Weighted clusters for the spin-1/2 J–Q model on the J₁–J₂ face-centred cubic lattice, J = (1, 0.5), Q = 0.5

Spins 1/2 sit on the infinite J₁–J₂ face-centred cubic lattice. Its 3D cell has one site (A), and A(1,0,0) is A shifted by (1,0,0) cells. Each cell's nine bonds form two symmetry classes:
class 1, J₁ = 1: A–A(1,0,0), A–A(0,1,0), A–A(0,0,1), A–A(1,−1,0), A–A(1,0,1), A–A(0,1,1) (first neighbours, making a connected net)
class 2, J₂ = 0.5: A–A(1,1,1), A–A(1,−1,1), A–A(1,−1,−1) (second neighbours, making separate nets)
H = Σ J Sᵢ·Sⱼ − Q Σ R counts each bond once, with Q = 0.5 and ħ = 1. Each cell has a term R on the rings A–A(0,0,1)–A(0,1,1)–A(1,0,1), A–A(0,0,1)–A(1,0,1)–A(0,1,1), A–A(0,1,1)–A(0,0,1)–A(1,0,1), A–A(1,−1,0)–A(1,0,0)–A(1,0,1), A–A(1,−1,0)–A(1,0,1)–A(1,0,0) and A–A(1,0,0)–A(1,−1,0)–A(1,0,1). On a ring 1–2–3–4, R = Π₁₂Π₃₄ + Π₁₄Π₂₃, with the singlet projector Πᵢⱼ = 1/4 − Sᵢ·Sⱼ. Bound the ground-state energy per site, e.

Bounds are rounded outwards (lower ones down, upper ones up). Unless stated otherwise, gaps and percentages come from the printed numbers.

Let c₁, c₂ be the means of ⟨S·S⟩ over each class and r that of ⟨R⟩ over the rings. Then e = 6c₁ + 1.5 c₂ − 3r. One bond has S·S = −3/4, 1/4 at total spin 0, 1, with levels −0.75, 0.25 in class 1; −0.375, 0.125 in class 2. R lies between 0 and 3/2. Term by term, e ≥ −12 × 0.75 − 3 × 0.375 = −10.1250.

Any state bounds e from above. These repeat a unit along the given cell vectors, perhaps with commuting or disjoint gates on top, so that interval arithmetic can evaluate them on the infinite lattice.
optimized unit | repeated by | e ≤
four unentangled spins | (1,1,1) (1,0,2) (1,−1,−1) | −1.375 + 10⁻⁶
one 8-site cluster | (2,0,0) (1,0,2) (1,−2,0) | −1.5387
one 8-site cluster joined by two 4-site gates | (2,0,0) (1,0,2) (1,−2,0) | −1.6456

For Anderson's cluster bound, spread one cell's total couplings, 6 for c₁, 1.5 for c₂ and −3 for r, over the matching terms in a cluster, to make an operator W. Averaged over its symmetry copies, ⟨W⟩ = e in the ground state, so e ≥ λ for its lowest eigenvalue λ. The weights can be tuned, and other terms added with weights that cancel over equivalent places, since neither changes that average. These are six of 48 clusters tried with tuned weights, each the best trade-off of bound and simplicity in its size range, except II, picked as a weaker contrast:
I, a 5-site simplex with two of its 38 neighbours: A, A(1,0,0), A(0,0,−1), A(1,−1,0), A(0,−1,−1), A(0,−1,0), A(−1,0,−1)
II, a class-1 tetrahedron with three of its 36 neighbours and one further site: A, A(1,0,0), A(0,1,0), A(0,0,−1), A(−1,1,0), A(−1,0,−1), A(−1,1,−1), A(−2,1,−1)
III, a 5-site simplex with four of its 38 neighbours: A, A(1,0,0), A(0,0,−1), A(1,−1,0), A(0,−1,−1), A(0,1,0), A(0,−1,0), A(1,0,1), A(−1,0,−1)
IV, A with ten of its 18 neighbours: A, A(0,1,1), A(0,−1,−1), A(0,−1,0), A(0,0,1), A(−1,1,0), A(−1,0,−1), A(0,1,0), A(0,0,−1), A(1,−1,0), A(1,0,1)
V, A with twelve of its 18 neighbours: A, A(1,0,0), A(−1,0,0), A(0,1,0), A(0,−1,0), A(0,0,1), A(0,0,−1), A(1,−1,0), A(−1,1,0), A(1,0,1), A(−1,0,−1), A(0,1,1), A(0,−1,−1)
VI, A with 14 of its 18 neighbours: A, A(−1,0,0), A(0,1,1), A(0,−1,−1), A(0,−1,0), A(0,0,1), A(−1,1,0), A(−1,0,−1), A(1,0,0), A(0,1,0), A(0,0,−1), A(1,−1,0), A(1,0,1), A(−1,1,1), A(−1,−1,−1)

The table has certified lower bounds on e, with the number of free weights in brackets. The gap is from a row's best bound to the best trial state's energy, relative to 1.2706, that state's depth below the infinite-temperature energy −0.375.
cluster | sites | bonds by class | equal weights | tuned weights | added pair terms | added four-site terms | gap | seconds
I | 7 | 14+3 | −4.0482 | −3.1642 (9) | −3.1641 (10) | −2.9763 (42) | 105% | 0.2
II | 8 | 18+3 | −4.0287 | −3.2052 (2) | none free | −2.9763 (6) | 105% | 0.3
III | 9 | 20+6 | −3.0829 | −2.6221 (4) | none free | −2.5602 (17) | 72% | 0.4
IV | 11 | 26+8 | −3.2236 | −2.4746 (5) | −2.4553 (8) | −2.2356 (96) | 46% | 3
V | 13 | 36+12 | −2.3658 | −2.1766 (1) | none free | −2.1292 (4) | 38% | 2
VI | 15 | 44+14 | −2.3614 | −2.1532 (21) | −2.1458 (34) | not run | 39% | 23
On V, tuned weights close 26% of the gap from −2.3658, added pair terms none and added four-site terms 6.6%.

Number the sites of IV from 1 to 11. Each row's terms share its weight evenly.
for | terms | equal weight | mean in a ground state of that W | tuned weight
c₁ | 1–2, 1–3 | 6/13 | −0.496 | 0.58
c₁ | 1–4, 1–5, 1–6, 1–7, 1–8, 1–9, 1–10, 1–11 | 24/13 | −0.0003 | 5.41
c₁ | 2–5, 2–6, 2–8, 2–11, 3–4, 3–7, 3–9, 3–10 | 24/13 | −0.001 | −1.33
c₁ | 4–5, 6–7, 8–9, 10–11 | 12/13 | −0.033 | 1.46
c₁ | 4–10, 5–11, 6–8, 7–9 | 12/13 | −0.725 | −0.12
c₂ | 4–7, 5–6, 8–11, 9–10 | 0.75 | −0.135 | 0.25
c₂ | 4–11, 5–10, 6–9, 7–8 | 0.75 | 0.032 | 1.25
r | 1–2–5–11, 1–5–2–11, 1–5–11–2, 3–1–4–10, 3–4–1–10, 3–4–10–1, 6–1–2–8, 6–1–8–2, 6–8–1–2, 7–3–1–9, 7–3–9–1, 7–9–3–1 | −3 | 0.739 | −3
Equal weights let c₁ be −0.725 on 4–10 but −0.0003 on the equivalent 1–4. Tuning gives these two terms the weights −0.030 and 0.68, and both means become −0.132 in a mixture of the tuned W's lowest states. For total Sᶻ = 1/2, 3/2, 5/2, 7/2, 9/2, W's lowest levels are −2.4754, −2.4754, −2.4754, −1.9580, −1.4380, and no other sector goes below the least of them. With these rounded weights, interval Cholesky factorization proves W ≥ −2.4754, so e ≥ −2.4754. The table's −2.4746 comes from a separate certificate, with the weights tuned to seven decimals.

That optimum still tells apart operators that the lattice makes equivalent. Added terms equalize the sets (a) and (b) in turn.
set | added terms | mean just before its turn | weight
(a) | S·S on 2–4, 2–7, 2–9, 2–10, 3–5, 3–6, 3–8, 3–11 | 0.090 | −0.21
(a) | S·S on 4–6, 5–7, 8–10, 9–11 | 0.042 | −0.16
(a) | S·S on 4–9, 5–8, 6–11, 7–10 | 0.116 | 0.37
(b) | S·S on 2–3 | −0.047 | −0.2
(b) | S·S on 4–8, 5–9, 6–10, 7–11 | 0.032 | 0.2
The eight earlier weights are now 0.51, 5.22, −0.71, 1.14, −0.16, 0.46, 1.04, −3. With this rounding, W ≥ −2.4560, so e ≥ −2.4560, a gain of 0.0194. With unrounded weights, the two steps bring 62% and 38% of the gain. The table's −2.4553 comes from a separate certificate, with the weights tuned to seven decimals.

The best lower bound is the table's entry for V with added four-site terms, whose certificate isn't printed. So −2.1292 ≤ e ≤ −1.6456, which is 0.2706 to 0.7542 below the unentangled state's −1.375.
uncertified mean | optimum of cluster V | best trial state | difference × coefficient in e
c₁ | −0.1268 | −0.1062 | 0.1236
c₂ | 0.0335 | 0.0709 | 0.0561
r | 0.4728 | 0.3716 | 0.3036
The last column adds up to 0.4833, which differs from cluster V's gap of 0.4836 owing to rounding.

Retuning cluster V, without added terms, at other values of Q gives these bounds, beside its uncertified means:
Q | e ≥ | c₁ | c₂ | r
−0.1 | −0.8393 | −0.07 | −0.33 | 0.08
0.1 | −1.1208 | −0.08 | −0.30 | 0.35
0.3 | −1.6065 | −0.13 | 0.01 | 0.47
0.7 | −2.7554 | −0.13 | 0.04 | 0.48
0.9 | −3.3385 | −0.13 | 0.05 | 0.49
1.3 | −4.5111 | −0.13 | 0.06 | 0.49
Used as a trial state at another Q, the original ground state has energy e + (−6r)(Q − 0.5), which can't be below that row's bound. Since e ≤ −1.6456, Q = 1.3 gives r ≤ (−4.5111 + 1.6456)/(−4.8) ≤ 0.597 and Q = −0.1 gives r ≥ (−0.8393 + 1.6456)/3.6 ≥ 0.223.